Lower bounds from smaller clusters, for a biexciton with hole mass 1.25 and electron mass 1

Four point charges move in continuous three-dimensional space, with H = Σ pᵢ²/2mᵢ + Σᵢ<ⱼ qᵢqⱼ/rᵢⱼ and ħ = 1. Particles 1 to 4 have charges +1, +1, −1, −1 and masses 1.25, 1.25, 1, 1. E is the bottom of the spectrum, at zero total momentum, with identical particles symmetric in space. Labels such as 13 name groups of particles. Bound E by splitting H.

Bounds are rounded outwards (lower ones down, upper ones up). Gaps, and percentages of them, come from the printed numbers.

If H is split into pieces, E is at least the sum of their ground energies. An attraction −g/r with kinetic energy νk²/2, where the momentum k is conjugate to the separation, has the ground energy −g²/(2ν). An isolated pair has ν = 1/mᵢ + 1/mⱼ:
attracting pairs | g | ν | energy alone
13, 14, 23, 24 | 1 | 1.8 | −5/18

Drop the repulsions (12, 34) and divide each particle's kinetic energy equally among its attractions. Rounded down, the pairs get ν₁₃ = ν₁₄ = ν₂₃ = ν₂₄ = 0.9, so E ≥ −½[4 × 1/0.9] ≥ −2.2223. Tuning the shares was found to gain under 1%.

At zero total momentum p₁ can be eliminated, and any combination Σcₙpₙ with cⱼ − cᵢ = 1 (and c₁ = 0) is conjugate to the separation of i and j. A semidefinite program picks
k₁₃ = 0.553p₂ + p₃ + 0.382p₄, ν₁₃ = 1.308
k₁₄ = 0.553p₂ + 0.382p₃ + p₄, ν₁₄ = 1.308
k₂₃ = −0.553p₂ + 0.447p₃ − 0.171p₄, ν₂₃ = 1.308
k₂₄ = −0.553p₂ − 0.171p₃ + 0.447p₄, ν₂₄ = 1.308
To three decimals, Σνk² is 1.6p₂² + 1.798p₃² + 1.798p₄² + 1.6p₂·p₃ + 1.6p₂·p₄ + 1.599p₃·p₄, and twice the kinetic energy is 1.6p₂² + 1.8p₃² + 1.8p₄² + 1.6p₂·p₃ + 1.6p₂·p₄ + 1.6p₃·p₄. Unrounded, the latter minus the former is positive semidefinite. So E ≥ −½[4 × 1/1.308] ≥ −1.5291.

A triple can also keep part of a repulsion. Each takes a positive part of the kinetic form, which fixes its three ν (rounded here, with their shares of the isolated values; the rest of each is spent in triples that lack that pair). Its energy is at least inf (hφ)/φ for its Hamiltonian h and any φ > 0 (Barta). Here log φ is a polynomial of 255 terms in compactified distances, and Bernstein expansions verify the infimum. With optimized shares:
134 (and likewise 234): potential −0.48/r₁₃ − 0.48/r₁₄ + 0.5/r₃₄, with ν₁₃ = 0.8145 (45%), ν₁₄ = 0.8145 (45%), ν₃₄ = 0.1033 (5.2%). Its pair 13 alone would have −0.1414, and the triple is above −0.15358.
123 (and likewise 124): potential −0.52/r₁₃ − 0.52/r₂₃ + 0.5/r₁₂, with ν₁₃ = 0.9325 (52%), ν₂₃ = 0.9325 (52%), ν₁₂ = 0.0985 (6.2%). Its pair 13 alone would have −0.1450, and the triple is above −0.16786.
So E ≥ −2 × 0.15358 − 2 × 0.16786 ≥ −0.6429.

Alternatively, keep all six forces. At each distance R of its nuclei, a hydrogen molecule's electrons lie above the clamped curve W(R), which includes 1/R and is bounded below separately. Let −ε(s) be the resulting lower bound on the nuclear motion sk²/2 + W, so that ε(0) = 1.1746. Let 3 and 4 play the molecule's electrons, with an inverse mass of at least a = 1, and keep only the relative motion of 1 and 2, whose inverse masses, rounded down, add up to ν = 1.6. Scaling gives s = ν/a ≥ 1.6, and E ≥ −ε/a = −1.0118/1 ≥ −1.0118. Better, give a share θ of the whole potential to this molecule, with a = 0.976, and the rest to a second, of opposite charges, in which 1 and 2 play the electrons, with inverse mass b = 0.77. What is left lets the nuclei vibrate with s = (1.6 − 2b)/a ≥ 0.061 and (2 − 2a)/b ≥ 0.062. So E ≥ −1.1060θ²/a − 1.1055(1 − θ)²/b, whose maximum, near θ = 0.559, is at least −0.6334. The value ε = 1.0118 isn't set by the well, but is all that is proved about W beyond R = 170.

From above, 200 correlated Gaussians give E ≤ −0.5736, in ball arithmetic. Relative to that energy:
pieces | E ≥ | gap | seconds
pairs, equal shares | −2.2223 | 287% | –
pairs, mixed momenta | −1.5291 | 167% | 0.02
triples | −0.6429 | 12% | 38
one hydrogen molecule | −1.0118 | 76% | –
two hydrogen molecules | −0.6334 | 10% | –
Thus −0.6334 ≤ E ≤ −0.5736, from the row for two hydrogen molecules. Triples close 93% of the gap that pairs leave.

The rest is uncertified. The triples' own trial energies add up to −0.6410, so up to about 2.7% of their gap comes from bounding them, and the rest from the splitting. With the repulsions dropped, the best triples would give about −1.49. In the Gaussian state the repulsion is 0.248 (12) and 0.245 (34), or 52% of the pairs' gap of 0.9555. Each triple's mean in that state exceeds its bound. The last column is the loss, relative to |E|, of the best splitting without that triple and its copies.
triple | mean | excess, over all copies | loss without it
134 (×2) | −0.13576 | 0.03564 | 59%
123 (×2) | −0.15106 | 0.03360 | 64%

The relaxations' optimal ⟨1/r⟩, beside the Gaussian state's:
pairs | coupling | pairs' optimum | triples' optimum | Gaussians
12 | +1 | dropped | 0.24 | 0.248
13, 14, 23, 24 | −1 | 0.765 | 0.44 | 0.410
34 | +1 | dropped | 0.23 | 0.245